Choosing moments to bound the energy of acenaphthylene in the Hubbard model

The molecule is C₁₂H₈, with the SMILES C1=Cc2cccc3cccc1c23. Its 12 carbons, numbered in that order, have one π orbital each, and the 14 bonds are 1–2–…–12, 1–11, 3–12 and 7–12. The Hamiltonian is H = −t Σ hᵢⱼ + U Σ nᵢ↑nᵢ↓, where hᵢⱼ = Σσ (c†ᵢσ cⱼσ + h.c.) hops along a bond. Here t = 1 and U = 3, so energies are in units of t.

E₀ is the lowest energy of this finite lattice model with 12 π electrons. Which of 11 families of constraints raise a lower bound on it most?

Bounds are rounded outwards (lower ones down, upper ones up), and in the table of candidates, shares between 1.5% and 2% are rounded down. Unless stated otherwise, gaps and percentages come from the printed numbers.

The Hückel levels are −2.471, −1.688, −1.683, −1, −0.831, −0.638, 0.285, 1, 1.310, 1.432, 1.919 and 2.364, so 12 free electrons close a shell below a gap of 0.923, at a total of −16.62. With the interaction, the best determinant found, which breaks spin symmetry with |n↑ − n↓| up to 0.65, gives E₀ ≤ −7.849, and a Lanczos vector of spin 0 over 853,776 determinants gives E₀ ≤ −9.370. Their difference, 1.521, serves as the correlation energy.

A ground state makes the matrix ⟨A†B⟩ positive semidefinite for A, B in any list of operators, and has ⟨A†(Σnᵢ − 12)⟩ = 0, so the least ⟨H⟩ under these conditions is a lower bound. The first list has 1, cᵢσ, nᵢ, nᵢ↑nᵢ↓, cᵢ↑cᵢ↓, the spins Sᵢ and their adjoints. Averaging over spin rotations and the symmetry (1↔2, 3↔11, 4↔10, 5↔9, 6↔8) leaves 261 unknown moments, and the bound is −16.553. No state has the optimal moments found. They make atom 5 empty, single and double with probabilities p₀ = 0.000, p₁ = 1.000 and p₂ = 0.000, for which Cauchy–Schwarz limits √(⟨h₄₅⟩² + ⟨h₅₆⟩²) to √(8p₁)(√p₀ + √p₂) = 0.00, yet they have √(1.227² + 1.437²) = 1.89.

At atom 3 the equations of motion are
  [c₃↑, H] = −c₂↑ − c₄↑ − c₁₂↑ + 3n₃↓c₃↑,
  [n₃↓c₃↑, H] = 3n₃↓c₃↑ − (n₃↓c₂↑ − S⁻₃c₂↓ + c†₂↓c₃↑c₃↓) − (n₃↓c₄↑ − S⁻₃c₄↓ + c†₄↓c₃↑c₃↓) − (n₃↓c₁₂↑ − S⁻₃c₁₂↓ + c†₁₂↓c₃↑c₃↓).
They suggest some of these 11 candidates, each taken together with adjoints, spin-rotated images and i ↔ j:
- Hubbard operators: nᵢ↓cᵢ↑ on the 12 atoms
- hops: Σσ c†ᵢσ cⱼσ on the 14 bonds
- triplet pairs: cᵢ↑cⱼ↑ on the 14 bonds
- spin-dressed electrons: Sᶻᵢcⱼ↑ + S⁻ᵢcⱼ↓ on the 14 bonds
- pair-dressed holes: c†ⱼ↓cᵢ↑cᵢ↓ on the 14 bonds
- electron triples: cᵢ↑cᵢ↓cⱼ↑ on the 14 bonds
- exchange operators: Sᵢ·Sⱼ on the 14 bonds
- distant spin dressings: Sᶻᵢcₖ↑ + S⁻ᵢcₖ↓ on the 20 pairs i, k two bonds apart
- distant hops: c†ᵢσ cₖσ′ on the 20 pairs i, k two bonds apart
- two-site density matrices: ρ ⪰ 0 on the 14 bonds
- three-site density matrices: ρ ⪰ 0 on the 20 connected triples

Each round tries every candidate left. The table gives the share of the remaining gap that it closes, and the best is kept. A row ends when its family is kept, and too large means over 3500 moments. We stop after five rounds. Figures for sets whose bounds aren't printed use unrounded values.

candidate | round 1 | round 2 | round 3 | round 4 | round 5
Hubbard operators | 87%
hops | 42% | 0% | <0.1% | 0.1% | 4%
triplet pairs | 0% | 0% | 0% | 0% | 0.2%
spin-dressed electrons | 0% | 53%
pair-dressed holes | 45% | 7% | 1.7% | 3%
electron triples | 0% | 0% | 0% | 0% | 8%
exchange operators | 0% | 0% | 0% | 0% | <0.1%
distant spin dressings | 0% | 25% | 37%
distant hops | 1% | 0% | 7% | 0.1% | too large
two-site density matrices | 31% | 0% | 0.1% | <0.1% | 1.5%
three-site density matrices | 66% | 14% | 12% | 1.8% | too large

round | added | moments | largest block | seconds for the kept set | E₀ ≥ | gap/correlation energy
1 | Hubbard operators | 364 | 14 | 0.1 | −10.333 | 63%
2 | spin-dressed electrons | 823 | 29 | 0.7 | −9.819 | 30%
3 | distant spin dressings | 2000 | 49 | 7.7 | −9.652 | 19%
4 | pair-dressed holes | 3118 | 64 | 23 | −9.644 | 18%
5 | electron triples | 3264 | 64 | 20 | −9.621 | 17%

The spin-dressed electrons work together with the Hubbard operators: they raise the bound by under 0.001 in round 1, but by 0.514 in round 2. Once the Hubbard operators are in, the gain from three-site density matrices falls from 4.745 to 0.131. Leaving one family out of the final set multiplies its gap by 5.3 (Hubbard operators), 2.1 (spin-dressed electrons), 1.63 (distant spin dressings), 1.12 (pair-dressed holes) and 1.09 (electron triples).

Here are some uncertified moments of the optima found, beside the symmetry-averaged trial state's. Spin correlations are left out where the energy needn't fix them yet.

moment | round 1 | round 2 | round 5 | trial state
⟨n₁⟩ | 1.004 | 1.017 | 1.017 | 1.021
⟨n₃⟩ | 1.006 | 1.007 | 1.005 | 1.004
⟨n₄⟩ | 0.992 | 0.983 | 0.982 | 0.977
⟨n₅⟩ | 0.999 | 0.995 | 0.996 | 0.996
⟨n₆⟩ | 0.998 | 0.989 | 0.989 | 0.987
⟨n₁↑n₁↓⟩ | 0.108 | 0.131 | 0.135 | 0.144
⟨n₃↑n₃↓⟩ | 0.134 | 0.151 | 0.155 | 0.163
⟨n₄↑n₄↓⟩ | 0.107 | 0.119 | 0.126 | 0.135
⟨n₅↑n₅↓⟩ | 0.120 | 0.130 | 0.135 | 0.144
⟨n₆↑n₆↓⟩ | 0.107 | 0.120 | 0.126 | 0.137
⟨h₁₂⟩ | 1.208 | 1.305 | 1.344 | 1.426
⟨h₁,₁₁⟩ | 0.937 | 0.848 | 0.791 | 0.717
⟨h₃₄⟩ | 1.042 | 1.111 | 1.147 | 1.202
⟨h₃,₁₂⟩ | 0.909 | 0.911 | 0.918 | 0.924
⟨h₄₅⟩ | 1.150 | 1.110 | 1.095 | 1.072
⟨S₁·S₂⟩ | – | −0.417 | −0.422 | −0.441
⟨S₁·S₁₁⟩ | – | −0.191 | −0.141 | −0.096
⟨S₃·S₄⟩ | – | −0.306 | −0.278 | −0.287
⟨S₃·S₁₂⟩ | – | −0.207 | −0.169 | −0.157

The mean occupations per one-electron orbital, each rounded on its own, are:

level | round 1 | round 2 | round 5 | trial state
−2.471 | 1.954 | 1.944 | 1.927 | 1.930
−1.688 | 1.908 | 1.910 | 1.906 | 1.894
−1.683 | 1.910 | 1.899 | 1.899 | 1.895
−1.000 | 1.790 | 1.820 | 1.843 | 1.865
−0.831 | 1.718 | 1.770 | 1.792 | 1.811
−0.638 | 1.588 | 1.699 | 1.735 | 1.803
0.285 | 0.600 | 0.382 | 0.328 | 0.247
1.000 | 0.191 | 0.167 | 0.155 | 0.135
1.310 | 0.125 | 0.135 | 0.131 | 0.135
1.432 | 0.108 | 0.110 | 0.109 | 0.115
1.919 | 0.064 | 0.094 | 0.099 | 0.098
2.364 | 0.045 | 0.071 | 0.077 | 0.072

With the multipliers checked in interval arithmetic, the families kept give −9.621 ≤ E₀ ≤ −9.370. For other values of U, here is the bracket with the first list and Hubbard operators, and the share of it that one more family closes.

U | 1 | 2 | 4 | 8 | 16
E₀ ≤ | −13.800 | −11.379 | −7.776 | −4.358 | −2.258
E₀ ≥ | −13.963 | −11.926 | −9.059 | −5.886 | −3.316
hops | 0% | 0% | 0% | 0% | 0%
triplet pairs | 0% | 0% | 0% | 0% | 0%
spin-dressed electrons | 52% | 54% | 52% | 54% | 59%
pair-dressed holes | 8% | 8% | 6% | 4% | 2%
electron triples | 0% | 0% | 0% | 0% | 0%
exchange operators | 0% | 0% | 0% | 0% | 0%
distant spin dressings | 32% | 29% | 22% | 17% | 10%
distant hops | 0% | 0% | 0% | 0% | 0%
two-site density matrices | 0% | 0% | 0% | 0% | 0%
three-site density matrices | 9% | 12% | 16% | 24% | 34%